Saturation field of competing exchange on the centred pyrochlore lattice, J = (0.8, −1)

Spins 1/2 sit on the infinite centred pyrochlore lattice (an extra site inside every tetrahedron). Its 3D cell has six sites (A1 to A4, B1, B2), and A2(0,1,0) is A2 shifted by (0,1,0) cells. Each cell's 20 bonds form two symmetry classes:
class 1, J₁ = 0.8: A1–A2, A1–A2(0,1,0), A1–A3, A1–A3(1,0,0), A1–A4, A1–A4(0,0,−1), A2–A3, A2–A3(1,−1,0), A2–A4, A2–A4(0,−1,−1), A3–A4, A3–A4(−1,0,−1) (making a connected net)
class 2, J₂ = −1: A1–B1, A1–B2, A2–B1(0,−1,0), A2–B2, A3–B1(−1,0,0), A3–B2, A4–B1(0,0,1), A4–B2 (spokes, making a connected net)
H = Σ J Sᵢ·Sⱼ − h Σ Sᶻᵢ counts each bond once, with ħ = 1. Bound h*, the least h at which the fully polarized state is a ground state.

Bounds are rounded outwards (lower ones down, upper ones up), and a tiny safety margin can shift even round values. Gaps come from the printed bounds.

Let p₁, p₂ average the singlet projector Π = 1/4 − S·S by class, and n average ν = 1/2 − Sᶻ. A cell's energy exceeds the polarized state's by −9.6 p₁ + 8p₂ + 6hn. Since 0 ≤ Πᵢⱼ ≤ νᵢ + νⱼ, and the antiferromagnetic couplings sum to 4.8 at A1 and 0 at B1, h* ≤ 4.8.

Give a magnon, or one flipped spin, the amplitudes u = 1, 0, 0, −1, 0, 0 on A1, A2, A3, A4, B1, B2 in every cell. A bond's Π is then (Δu)²/2, and by class Σ(Δu)² is 8 × 1² + 2 × 2² = 16 and 4 × 1² = 4. So h* ≥ (0.8 × 16 − 4)/(2 × 2) = 11/5 = 2.2.

A search for compact bound states of two, three or four magnons found none that beats one magnon.

Spread the coefficients of −9.6 p₁ + 8p₂ + 6hn over a cluster to make an operator W, perhaps with added terms whose weights cancel over equivalent places. If W ≥ 0, then summing its symmetry copies shows that no state lies below the polarized one, so h* ≤ h. Here is one of 11 clusters tried with tuned weights, the best trade-off of bound and simplicity in its size range:
I, B1 with its four neighbours: B1, A1, A2(0,1,0), A3(1,0,0), A4(0,0,−1)
The table has the best h at which a search by Newton's method certified each, to 0.001, with the number of free weights in brackets.
cluster | sites | equal weights | tuned weights | added pair terms | added three-site terms | gap relative to 2.200 | seconds
I | 5 | 2.201 | none free | none free | none free | 0.045% | 0.2

At h = 2.21, number the sites of I from 1 to 5 and share out these weights evenly:
Π, class 1, total −9.6: −9.6 over 2–3, 2–4, 2–5, 3–4, 3–5, 4–5
Π, class 2, total 8: 8 over 1–2, 1–3, 1–4, 1–5
ν, A sites, total 8.84: 8.84 over 2, 3, 4, 5
ν, B sites, total 4.42: 4.42 over 1
With 1 to 5 flipped spins, W's lowest levels are 0.010, 1.6, 5.5, 8.8, 13. Interval Cholesky factorization proves W ≥ 0.0099 outside the polarized state, where it vanishes, so h* ≤ 2.21. The table's 2.201 comes from a separate certificate at that h, with equal weights.

The best upper bound is the table's entry for I with equal weights, whose certificate isn't printed. So 2.200 ≤ h* ≤ 2.201. The two sides are only 0.001 apart.